Anticommuting sets for a compass model in a field on an infinite decorated chain of four sites per cell

Each site has a spin ½ with Pauli matrices X, Y, Z, and a string is a product of these. H is the sum of h over all shifts of the site numbers by multiples of 4. Enclose the ground-state energy per cell, e₀, for
  (a) h = −4Z₁Z₃ − 3X₁X₄ − 2X₂X₃ − 3Z₂Z₆ − 2X₁ − X₂ − 2X₃ − X₄
  (b) h = −4X₁X₃ − Z₁Z₄ − Z₂Z₃ − 4X₂X₆ − 2Y₁ − 2Y₂ − Y₃ − Y₄
  (c) h = −2Z₁Z₃ − 2X₁X₄ − 2X₂X₃ − 2Z₂Z₆ − X₁ − X₂ − X₃ − X₄

Bounds are rounded outwards (lower ones down, upper ones up). Percentages come from the rounded numbers as printed.

(a) Giving each term its own lowest eigenvalue, e₀ ≥ −18. After averaging the state over shifts, a string and its shifts have the same mean. These terms anticommute:
  Z₁Z₃ with X₁X₄, X₂X₃, X₁, X₃
  X₂X₃ with Z₂Z₆
  Z₂Z₆ with X₂, X₆X₇, X₆
A sum Σ aP of mutually anticommuting strings squares to Σ a², so it is at least −√(Σ a²). Splitting the terms into such groups,
  −2X₂X₃ − 3Z₂Z₆ ≥ −√(4 + 9) = −√13
  −4Z₁Z₃ − 3X₁X₄ ≥ −√(16 + 9) = −5
  −2X₁ − X₂ − 2X₃ − X₄ ≥ −6 (term by term)
and e₀ ≥ −11 − √13 ≥ −14.6056.

Putting a = ⟨P⟩ gives Σ⟨P⟩² ≤ 1 on any such set. These inequalities can be added with weights, even where the sets overlap. The weighted sets
  5 × {Z₁Z₃, X₁}
  5 × {Z₁Z₃, X₃}
  2 × {X₄}
  7 × {Z₁Z₃, X₁X₄}
  6 × {X₂X₃, Z₂Z₆}
  3 × {Z₂Z₆, X₂}
add up to 17⟨Z₁Z₃⟩² + 7⟨X₁X₄⟩² + 6⟨X₂X₃⟩² + 9⟨Z₂Z₆⟩² + 5⟨X₁⟩² + 3⟨X₂⟩² + 5⟨X₃⟩² + 2⟨X₄⟩² ≤ 28. By Cauchy–Schwarz, with each squared coupling divided by its coefficient in that sum,
  ⟨h⟩² ≤ 28·(16/17 + 9/7 + 4/6 + 9/9 + 4/5 + 1/3 + 4/5 + 1/2) = 15058/85,
so e₀ ≥ −13.3099.

For an upper bound, take these blocks side by side (unnormalized, with Z = 1 on ↑), repeated every four sites:
  5|↑↑⟩ + 3|↑↓⟩ + 3|↓↑⟩ + 5|↓↓⟩ on sites 1 and 3, with ⟨X₁⟩ = ⟨X₃⟩ = 15/17, ⟨Z₁Z₃⟩ = 8/17
  4|↑⟩ + |↓⟩ on site 2, with ⟨X₂⟩ = 8/17, ⟨Z₂⟩ = 15/17
  |↑⟩ + |↓⟩ on site 4, with ⟨X₄⟩ = 1
A term's mean is the product of its parts' means in the blocks. This gives ⟨h⟩ = −4·(8/17) − 3·(15/17) − 2·(8/17)·(15/17) − 3·(15/17)·(15/17) − 2·(15/17) − 8/17 − 2·(15/17) − 1 = −3669/289 ≤ −12.6955.

Hence −13.3099 ≤ e₀ ≤ −12.6955, a gap of 4.8% of the trial energy's depth below the spectrum's mean (at 0). A ring of 12 sites gives −12.931 (uncertified).

(b) Term by term, e₀ ≥ −16. These terms anticommute:
  X₁X₃ with Z₁Z₄, Z₂Z₃, Y₁, Y₃
  Z₁Z₄ with Y₁, Y₄
  Z₂Z₃ with X₂X₆, Y₂, Y₃
  X₂X₆ with Y₂, Z₆Z₇, Y₆
Grouping the terms,
  −2Y₁ − 4X₁X₃ − Z₁Z₄ ≥ −√(4 + 16 + 1) = −√21
  −2Y₂ − Z₂Z₃ − 4X₂X₆ ≥ −√(4 + 1 + 16) = −√21
  −Y₃ − Y₄ ≥ −2 (term by term)
and e₀ ≥ −2 − 2√21 ≥ −11.1652.

The weighted sets
  3 × {X₁X₃, Z₂Z₃, Y₃}
  6 × {X₁X₃, Z₁Z₄, Y₁}
  2 × {Z₁Z₄, Y₄}
  8 × {Z₂Z₃, X₂X₆, Y₂}
add up to 9⟨X₁X₃⟩² + 8⟨Z₁Z₄⟩² + 11⟨Z₂Z₃⟩² + 8⟨X₂X₆⟩² + 6⟨Y₁⟩² + 8⟨Y₂⟩² + 3⟨Y₃⟩² + 2⟨Y₄⟩² ≤ 19. By Cauchy–Schwarz,
  ⟨h⟩² ≤ 19·(16/9 + 1/8 + 1/11 + 16/8 + 4/6 + 4/8 + 1/3 + 1/2) = 90193/792,
so e₀ ≥ −10.6715.

For an upper bound, take these blocks side by side, repeated every four sites:
  2|↑↑↑⟩ + i|↑↑↓⟩ + 5i|↑↓↑⟩ − 4|↑↓↓⟩ + 4i|↓↑↑⟩ − 5|↓↑↓⟩ − |↓↓↑⟩ − 2i|↓↓↓⟩ on sites 1, 3 and 4, with ⟨Y₁⟩ = 13/23, ⟨Y₃⟩ = 14/23, ⟨Z₃⟩ = 0, ⟨Y₄⟩ = 22/23, ⟨X₁X₃⟩ = 18/23, ⟨Z₁Z₄⟩ = 6/23
  4|↑⟩ + (−4 + i)|↓⟩ on site 2, with ⟨X₂⟩ = −32/33, ⟨Y₂⟩ = 8/33, ⟨Z₂⟩ = −1/33
This gives ⟨h⟩ = −4·(18/23) − 6/23 − 4·(−32/33)·(−32/33) − 2·(13/23) − 2·(8/33) − 14/23 − 22/23 ≤ −10.3330.

Hence −10.6715 ≤ e₀ ≤ −10.3330, a gap of 3.3% of the trial energy's depth below the spectrum's mean (at 0). A ring of 12 sites gives −10.454.

(c) Term by term, e₀ ≥ −12. These terms anticommute:
  Z₁Z₃ with X₁X₄, X₂X₃, X₁, X₃
  X₂X₃ with Z₂Z₆
  Z₂Z₆ with X₂, X₆X₇, X₆
Grouping the terms,
  −2X₂X₃ − 2Z₂Z₆ ≥ −√(4 + 4) = −2√2
  −2Z₁Z₃ − 2X₁X₄ ≥ −√(4 + 4) = −2√2
  −X₁ − X₂ − X₃ − X₄ ≥ −4 (term by term)
and e₀ ≥ −4 − 4√2 ≥ −9.6569.

The weighted sets
  1 × {Z₁Z₃, X₁}
  1 × {Z₁Z₃, X₃}
  1 × {X₄}
  2 × {Z₁Z₃, X₁X₄}
  2 × {X₂X₃, Z₂Z₆}
  1 × {Z₂Z₆, X₂}
add up to 4⟨Z₁Z₃⟩² + 2⟨X₁X₄⟩² + 2⟨X₂X₃⟩² + 3⟨Z₂Z₆⟩² + ⟨X₁⟩² + ⟨X₂⟩² + ⟨X₃⟩² + ⟨X₄⟩² ≤ 8. By Cauchy–Schwarz,
  ⟨h⟩² ≤ 8·(4/4 + 4/2 + 4/2 + 4/3 + 1 + 1 + 1 + 1) = 248/3,
so e₀ ≥ −9.0922.

For an upper bound, take these blocks side by side, repeated every four sites:
  3|↑↑⟩ + 2|↑↓⟩ + 2|↓↑⟩ + 3|↓↓⟩ on sites 1 and 3, with ⟨X₁⟩ = ⟨X₃⟩ = 12/13, ⟨Z₁Z₃⟩ = 5/13
  5|↑⟩ + 2|↓⟩ on site 2, with ⟨X₂⟩ = 20/29, ⟨Z₂⟩ = 21/29
  |↑⟩ + |↓⟩ on site 4, with ⟨X₄⟩ = 1
This gives ⟨h⟩ = −2·(5/13) − 2·(12/13) − 2·(20/29)·(12/13) − 2·(21/29)·(21/29) − 12/13 − 20/29 − 12/13 − 1 ≤ −8.4731.

Hence −9.0922 ≤ e₀ ≤ −8.4731, a gap of 7.3% of the trial energy's depth below the spectrum's mean (at 0). A ring of 12 sites gives −8.782.